Bounds on the lowest ²B₂u and ⁴B₂u levels of Li₂³⁺ beside two charges −1 (60° rhombus, R = 0.8 bohr)

Three electrons move in the continuum around fixed point charges: X(1), Li(1), X(2) and Li(2) go round a rhombus of side R, whose angle at X(1) is 60°, where R = 0.8. In atomic units Ĥ = h₁ + h₂ + h₃ + 1/r₁₂ + 1/r₁₃ + 1/r₂₃, with h = −∇²/2 + 1/r_X(1) − 3/r_Li(1) + 1/r_X(2) − 3/r_Li(2). Energies omit the Coulomb energy among the centres, −4·3/0.8 + 9/0.8 + 1/1.386 ≈ −3.028. The point group is D2h, with X(1) at (0.69, 0, 0), Li(1) at (0, 0.40, 0), X(2) at (−0.69, 0, 0) and Li(2) at (0, −0.40, 0). In each of the sectors ²B₂u (transforming like y) and ⁴B₂u, the levels are E₀ ≤ E₁ ≤ …, with each multiplet counted once. Enclose E₀.

Bounds are rounded outwards (lower ones and ρ down, upper ones up). Percentage gaps come from the printed numbers.

The simplest bound drops the negative charges, which only repel the electrons, and unites the other centres. With the hydrogen-like g_A = −∇²/2 − 6/r_A, h ≥ (1/2)g_Li(1) + (1/2)g_Li(2), so dropping the electrons' own repulsion and filling each g's shells gives at least −40.5 for doublets (1s² 2s) and −27 for quartets (1s 2s 2p). The states of h below −0.43 are counted by the eigenvalues above 1 of its Birman–Schwinger kernel. Expanding that in 2024 Sturmians, with a bound on the rest, shows that eigenvalue number 31 is at most 0.973, so there are only 30: 8×ag + 5×b₂u + 5×b₁u + 5×b₃u + 2×b₃g + 2×b₁g + 2×b₂g + au. Gaussian orbitals |i⟩ approximate those, and b₂u + b₁u + b₃g + 2×ag + b₃u + b₁g more allow for correlation. Bounds on their residuals prove h ≥ Σ eᵢ|i⟩⟨i| − 0.43(1 − P), where P projects on all 37. These are the main ones used below, with their radius about the centre of |charge|, their mean inverse distance from each kind of centre (which shows where they sit) and their e:

orbital | √⟨r²⟩ | ⟨1/r_X(1)⟩ | ⟨1/r_Li(1)⟩ | e
1ag | 0.594 | 1.28 | 2.29 | −6.530
1b₂u | 0.806 | 1.08 | 2.07 | −3.994
1b₁u | 1.40 | 0.80 | 0.91 | −1.971
2ag | 1.91 | 0.62 | 0.72 | −1.711
1b₃u | 1.7 | 0.84 | 0.78 | −1.605
2b₂u | 2.5 | 0.49 | 0.60 | −1.228
3ag | 2.5 | 0.49 | 0.52 | −0.979
1b₃g | 2.6 | 0.47 | 0.50 | −0.960
4ag | 3.2 | 0.40 | 0.39 | −0.829
5ag | 3.9 | 0.34 | 0.35 | −0.788
3b₂u | 4.9 | 0.27 | 0.31 | −0.624
4b₂u | 4.6 | 0.26 | 0.26 | −0.514

Without repulsion a configuration has its bare energy, the sum of its e. Bazley's projection restores part of the repulsion: by Cauchy–Schwarz, 1/r₁₂ is at least the operator that is (Q r₁₂ Q)⁻¹ on a set Q of orbital pairs and 0 elsewhere. One use of it is to split Ĥ into pairs, as half the sum of hᵢ + hⱼ + 2/rᵢⱼ. Each term is then above −8.569 (³B₂u) as a triplet and −10.135 (¹Ag) as a singlet. That gives (3/4)(−8.569 − 10.135) ≥ −14.028 for doublets, which have on average 3/2 pairs of each kind, and (3/2)(−8.569) ≥ −12.854 for quartets, whose three pairs are all triplets. With the three projected repulsions kept together, a state with an electron outside P is only known to lie above the other two electrons' bound plus that electron's −0.43. That is a ceiling on the bounds, at −11.530 − 0.43 = −11.960 for doublets and −9.524 − 0.43 = −9.954 for quartets. With all pairs in Q, the sectors with the lowest bounds are:

sector | lowest configuration | bare | configurations | E₀ ≥
²B₂u | (1ag)² 1b₂u | −6.530 − 6.530 − 3.994 = −17.054 | 2234 | −13.252
²Ag | (1ag)² 2ag | −6.530 − 6.530 − 1.711 = −14.771 | 2348 | −12.141
²B₁u | (1ag)² 1b₁u | −6.530 − 6.530 − 1.971 = −15.031 | 2164 | −12.098
²B₃u | (1ag)² 1b₃u | −6.530 − 6.530 − 1.605 = −14.665 | 2164 | −11.974
²B₃g | (1ag)² 1b₃g | −6.530 − 6.530 − 0.960 = −14.020 | 2054 | ceiling
⁴B₂u | 1ag 1b₂u 2ag | −6.530 − 3.994 − 1.711 = −12.235 | 1009 | −10.154
⁴B₃g | 1ag 1b₂u 1b₁u | −6.530 − 3.994 − 1.971 = −12.495 | 973 | −10.125
⁴B₁g | 1ag 1b₂u 1b₃u | −6.530 − 3.994 − 1.605 = −12.129 | 973 | −9.982
⁴Ag | 1ag 1b₂u 2b₂u | −6.530 − 3.994 − 1.228 = −11.752 | 994 | ceiling
⁴B₁u | 1ag 1b₂u 1b₃g | −6.530 − 3.994 − 0.960 = −11.484 | 974 | ceiling

The next bare energies in ²B₂u are (1ag)² 2b₂u at −14.288, (1ag)² 3b₂u at −13.684 and (1ag)² 4b₂u at −13.574. The next bare energies in ⁴B₂u are 1ag 1b₂u 3ag at −11.503, 1ag 1b₂u 4ag at −11.353 and 1ag 1b₂u 5ag at −11.312. With Q limited to pairs of the lowest orbitals (24 s in all), the ceiling and the first two levels' bounds are:

orbitals | ²B₂u ceiling | E₀ ≥ | E₁ ≥ | ⁴B₂u ceiling | E₀ ≥ | E₁ ≥
2 | −12.122 | −13.601 | −12.921 | −10.046 | −11.328 | −10.596
3 | −12.119 | −13.598 | −12.918 | −10.046 | −11.328 | −10.596
4 | −12.096 | −13.565 | −12.895 | −10.034 | −10.584 | −10.434
6 | −12.090 | −13.541 | −12.285 | −10.027 | −10.577 | −10.427
9 | −12.090 | −13.536 | −12.285 | −10.025 | −10.425 | −10.384
13 | −12.083 | −13.527 | −12.278 | −10.022 | −10.250 | −10.131
30 | −12.078 | −13.514 | ceiling | −10.019 | −10.243 | ceiling
33 | −12.046 | −13.418 | ceiling | −9.997 | −10.216 | ceiling
37 | −11.960 | −13.252 | ceiling | −9.954 | −10.154 | ceiling

For a normalized ψ of K symmetrized correlated Gaussians, λ = ⟨Ĥ⟩ is an upper bound and r = (Ĥ − λ)ψ is the residual. If λ < ρ ≤ E₁, then (Ĥ − E₀)(Ĥ − ρ) ≥ 0, which gives Temple's E₀ ≥ λ − ‖r‖²/(ρ − λ). Even with half its kinetic energy, h is certified to stay above −11.5. So with T the electrons' kinetic energy and any s > 0, Ĥ + c ≥ (T + s)/2 for c = 34.5 + s/2. Dividing the product by Ĥ + c discounts the residual's short wavelengths, and gives the weighted bound E₀ ≥ λ − μ(ρ + c)/(ρ − λ) for a certified μ ≥ 2⟨r|(T + s)⁻¹|r⟩. Both norms are rounded up far enough to cover the rounding of λ.

²B₂u has ρ = −11.96, s = 10 and c = 39.5:

K | λ | ‖r‖² | μ | Temple's bound | weighted bound | seconds
2 | −12.316 | 64.5 | 0.914 | −193.5 | −83.023 | 0.1
4 | −12.661 | 48.2 | 0.467 | −81.5 | −31.008 | 0.4
8 | −12.887 | 37.3 | 0.253 | −53.2 | −20.404 | 0.9
16 | −12.991 | 29.0 | 0.111 | −41.2 | −15.957 | 2.4
32 | −13.031 | 17.6 | 0.0388 | −29.5 | −14.029 | 8.5
64 | −13.046 | 10.4 | 0.0112 | −22.63 | −13.331 | 32
128 | −13.0503 | 5.40 | 0.00263 | −18.01 | −13.1168 | 130

In the last row ρ − λ = 1.0903, so the weighted bound subtracts 0.00263·27.54/1.0903 ≤ 0.0665.

⁴B₂u has ρ = −9.954, s = 10 and c = 39.5:

K | λ | ‖r‖² | μ | Temple's bound | weighted bound | seconds
2 | −9.769 | 50.9 | 0.545 | no bound | no bound | 0.2
4 | −9.964 | 33.8 | 0.227 | −3390.0 | −680.659 | 0.4
8 | −10.058 | 21.4 | 0.0967 | −215.9 | −37.531 | 0.9
16 | −10.100 | 12.5 | 0.0269 | −95.8 | −15.544 | 2.6
32 | −10.115 | 8.47 | 0.0112 | −62.8 | −12.171 | 9.2
64 | −10.119 | 5.64 | 0.00422 | −44.4 | −10.875 | 34
128 | −10.121 | 2.25 | 0.00123 | −23.6 | −10.339 | 130

In the last row ρ − λ = 0.167, so the weighted bound subtracts 0.00123·29.546/0.167 ≤ 0.218.

Here are the lower bounds together. In brackets is each one's gap to the best upper bound, relative to the ionization energy (the ion's ground energy, from a separate trial function, less this level's upper bound: −11.426 + 13.050 = 1.624 for ²B₂u) and the mean electron repulsion (1.910 for ⁴B₂u).

method | ²B₂u | ⁴B₂u
united positive centres | −40.5 (1690%) | −27 (884%)
bare | −17.054 (247%) | −12.235 (111%)
pairs | −14.028 (60%) | −12.854 (143%)
Bazley, 37 orbitals | −13.252 (12%) | −10.154 (1.7%)
Temple | −18.01 (305%) | −23.6 (706%)
weighted | −13.1168 (4.1%) | −10.339 (11%)
E₀ ∈ | [−13.1168, −13.0503] | [−10.154, −10.121]

⁴B₂u − ²B₂u is in [2.8963, 2.9958], and the first row whose bound on ⁴B₂u proves that order is "bare". The lowest doublet is ²B₂u, as the same methods give ²Ag ≥ −12.141, ²B₁u ≥ −12.098, ²B₃u ≥ −11.974 and at least −11.960 in every other sector. With only ⁴B₃g ≥ −10.125 from Bazley's projection, this does not prove ⁴B₂u to be the lowest quartet. The last trial functions have these means, which are not bounds (Σ runs over the electrons or their pairs, and equivalent centres are averaged):

state | kinetic energy | r₁₂ | Σ1/rᵢⱼ | Σ1/r_X(1) | Σ1/r_Li(1)
²B₂u | 12.655 | 1.07 | 3.680 | 3.483 | 6.058
⁴B₂u | 10.784 | 2.12 | 1.910 | 2.784 | 4.731